Sharing the field among bonds: the XYZ model in a field on a bow tie

Each site has a spin ½ with Pauli matrices X, Y, Z, and a string is a product of these. Enclose the lowest eigenvalue E₀ of
  (a) H = −3X₁X₂ − Y₁Y₂ − Z₁Z₂ − 3X₁X₃ − Y₁Y₃ + Z₁Z₃ − 3X₂X₃ − Y₂Y₃ + Z₂Z₃ − 3X₃X₄ − Y₃Y₄ + Z₃Z₄ − 3X₃X₅ − Y₃Y₅ + Z₃Z₅ − 3X₄X₅ − Y₄Y₅ − Z₄Z₅ − 8Z₁ − 8Z₂ − Z₃ − 8Z₄ − 8Z₅
  (b) H = −5X₁X₂ − 2Y₁Y₂ − 3X₁X₃ + Y₁Y₃ + 2Z₁Z₃ − 3X₂X₃ + Y₂Y₃ + 2Z₂Z₃ − 5X₃X₄ − Z₃Z₄ − 4X₃X₅ + Y₃Y₅ + 2Z₃Z₅ − 4X₄X₅ − 2Y₄Y₅ − 8Z₁ − 8Z₂ − 8Z₃ − Z₄ − Z₅

Bounds are rounded outwards (lower ones down, upper ones up). Percentages come from the rounded numbers as printed.

(a) Giving each term its own lowest eigenvalue, E₀ ≥ −63. On one bond, ZZ = q = ±1 is conserved, so YY = −qXX and the second Z is q times the first. That leaves two anticommuting strings, so xXX + yYY + zZZ with fields −b and −b′ has the lowest level qz − √((x − qy)² + (b + qb′)²), listed below for q = 1 and then −1. Each site's field may be divided among its bonds so as to raise the total. Split H into the left sides of
  −3X₁X₂ − Y₁Y₂ − Z₁Z₂ − (3/2)Z₁ − (3/2)Z₂ ≥ min(−1 − √(2² + 3²), 1 − √(4² + 0²)) = −1 − √13
  −3X₁X₃ − Y₁Y₃ + Z₁Z₃ − (13/2)Z₁ ≥ min(1 − √(2² + (13/2)²), −1 − √(4² + (13/2)²)) = −1 − √233/2
  −3X₂X₃ − Y₂Y₃ + Z₂Z₃ − (13/2)Z₂ − (1/2)Z₃ ≥ min(1 − √(2² + 7²), −1 − √(4² + 6²)) = −1 − 2√13
  −3X₃X₄ − Y₃Y₄ + Z₃Z₄ − (13/2)Z₄ ≥ −1 − √233/2
  −3X₃X₅ − Y₃Y₅ + Z₃Z₅ − (1/2)Z₃ − (13/2)Z₅ ≥ −1 − 2√13
  −3X₄X₅ − Y₄Y₅ − Z₄Z₅ − (3/2)Z₄ − (3/2)Z₅ ≥ −1 − √13
So E₀ ≥ −6 − 6√13 − √233 ≥ −42.8977.

For an upper bound, start from the state with Z₁ = Z₂ = Z₄ = Z₅ = 1, Z₃ = −1. With c = cos θ and s = sin θ, U = exp(iθG/2) has U†PU = cP + i·sPG if P anticommutes with G. Apply U in turn for
  G = X₃Y₅, c₁ = 12/13, s₁ = −5/13
  G = Y₂X₃, c₂ = 12/13, s₂ = −5/13
  G = X₃Y₄, c₃ = 12/13, s₃ = −5/13
  G = Y₁X₃, c₄ = 12/13, s₄ = −5/13
Only products of the fixed strings have nonzero means in the starting state, so ⟨X₁X₂⟩ = s₂s₄ = 25/169, ⟨Y₁Y₂⟩ = ⟨Y₄Y₅⟩ = 0, ⟨Z₁Z₂⟩ = c₂c₄ = 144/169, ⟨X₁X₃⟩ = −s₄ = 5/13, ⟨Y₁Y₃⟩ = −c₁c₂c₃s₄ = 8640/28561, ⟨Z₁Z₃⟩ = −c₁c₂c₃ = −1728/2197, ⟨X₂X₃⟩ = −s₂ = 5/13, ⟨Y₂Y₃⟩ = −c₁s₂c₃c₄ = 8640/28561, ⟨Z₂Z₃⟩ = −c₁c₃c₄ = −1728/2197, ⟨X₃X₄⟩ = −s₃ = 5/13, ⟨Y₃Y₄⟩ = −c₁c₂s₃c₄ = 8640/28561, ⟨Z₃Z₄⟩ = −c₁c₂c₄ = −1728/2197, ⟨X₃X₅⟩ = −s₁ = 5/13, ⟨Y₃Y₅⟩ = −s₁c₂c₃c₄ = 8640/28561, ⟨Z₃Z₅⟩ = −c₂c₃c₄ = −1728/2197, ⟨X₄X₅⟩ = s₁s₃ = 25/169, ⟨Z₄Z₅⟩ = c₁c₃ = 144/169, ⟨Z₁⟩ = c₄ = 12/13, ⟨Z₂⟩ = c₂ = 12/13, ⟨Z₃⟩ = −c₁c₂c₃c₄ = −20736/28561, ⟨Z₄⟩ = c₃ = 12/13, ⟨Z₅⟩ = c₁ = 12/13. This gives ⟨H⟩ = −3·(25/169) − 144/169 − 3·(5/13) − 8640/28561 − 1728/2197 − 3·(5/13) − 8640/28561 − 1728/2197 − 3·(5/13) − 8640/28561 − 1728/2197 − 3·(5/13) − 8640/28561 − 1728/2197 − 3·(25/169) − 144/169 − 8·(12/13) − 8·(12/13) + 20736/28561 − 8·(12/13) − 8·(12/13) ≤ −40.3756.

Hence −42.8977 ≤ E₀ ≤ −40.3756, a gap of 6.2% of the trial energy's depth below the spectrum's mean (at 0). Numerically (uncertified) E₀ ≈ −40.4961, so the lower bound has 95% of the slack.

(b) Term by term, E₀ ≥ −64. Split H into the left sides of
  −5X₁X₂ − 2Y₁Y₂ − 3Z₁ − (7/2)Z₂ ≥ min(−√(3² + (13/2)²), −√(7² + (1/2)²)) = −√205/2
  −3X₁X₃ + Y₁Y₃ + 2Z₁Z₃ − 5Z₁ − 2Z₃ ≥ min(2 − √(4² + 7²), −2 − √(2² + 3²)) = 2 − √65
  −3X₂X₃ + Y₂Y₃ + 2Z₂Z₃ − (9/2)Z₂ − 2Z₃ ≥ min(2 − √(4² + (13/2)²), −2 − √(2² + (5/2)²)) = 2 − √233/2
  −5X₃X₄ − Z₃Z₄ − Z₃ − (1/2)Z₄ ≥ min(−1 − √(5² + (3/2)²), 1 − √(5² + (1/2)²)) = −1 − √109/2
  −4X₃X₅ + Y₃Y₅ + 2Z₃Z₅ − 3Z₃ − 2Z₅ ≥ min(2 − √(5² + 5²), −2 − √(3² + 1²)) = −2 − √10
  −4X₄X₅ − 2Y₄Y₅ − (1/2)Z₄ + Z₅ ≥ min(−√(2² + (1/2)²), −√(6² + (3/2)²)) = −3√17/2
So E₀ ≥ −36.4205.

For an upper bound, take these blocks side by side (unnormalized, with Z = 1 on ↑):
  6|↑↑⟩ − 2|↑↓⟩ − 2|↓↑⟩ + |↓↓⟩ on sites 1 and 2, with ⟨X₁⟩ = ⟨X₂⟩ = −28/45, ⟨Y₁⟩ = ⟨Y₂⟩ = 0, ⟨Z₁⟩ = ⟨Z₂⟩ = 7/9, ⟨X₁X₂⟩ = 4/9, ⟨Y₁Y₂⟩ = −4/45
  3|↑↑↑⟩ − 4|↑↑↓⟩ − 3|↑↓↑⟩ + 2|↑↓↓⟩ − 2|↓↑↑⟩ + 2|↓↑↓⟩ + 2|↓↓↑⟩ − 2|↓↓↓⟩ on sites 3, 4 and 5, with ⟨X₃⟩ = −8/9, ⟨Y₃⟩ = ⟨Y₃Y₅⟩ = 0, ⟨Z₃⟩ = 11/27, ⟨Z₄⟩ = ⟨Z₃Z₄⟩ = ⟨Y₄Y₅⟩ = 2/9, ⟨Z₅⟩ = ⟨Z₃Z₅⟩ = −1/27, ⟨X₃X₄⟩ = ⟨X₃X₅⟩ = 8/9, ⟨X₄X₅⟩ = 26/27
A term's mean is the product of its parts' means in the blocks. This gives ⟨H⟩ = −5·(4/9) − 2·(−4/45) − 3·(−28/45)·(−8/9) + 2·(7/9)·(11/27) − 3·(−28/45)·(−8/9) + 2·(7/9)·(11/27) − 5·(8/9) − 2/9 − 4·(8/9) + 2·(−1/27) − 4·(26/27) − 2·(2/9) − 8·(7/9) − 8·(7/9) − 8·(11/27) − 2/9 + 1/27 ≤ −32.5769.

Hence −36.4205 ≤ E₀ ≤ −32.5769, a gap of 12% of the trial energy's depth below the spectrum's mean (at 0). Numerically E₀ ≈ −33.2338, so the lower bound has 83% of the slack.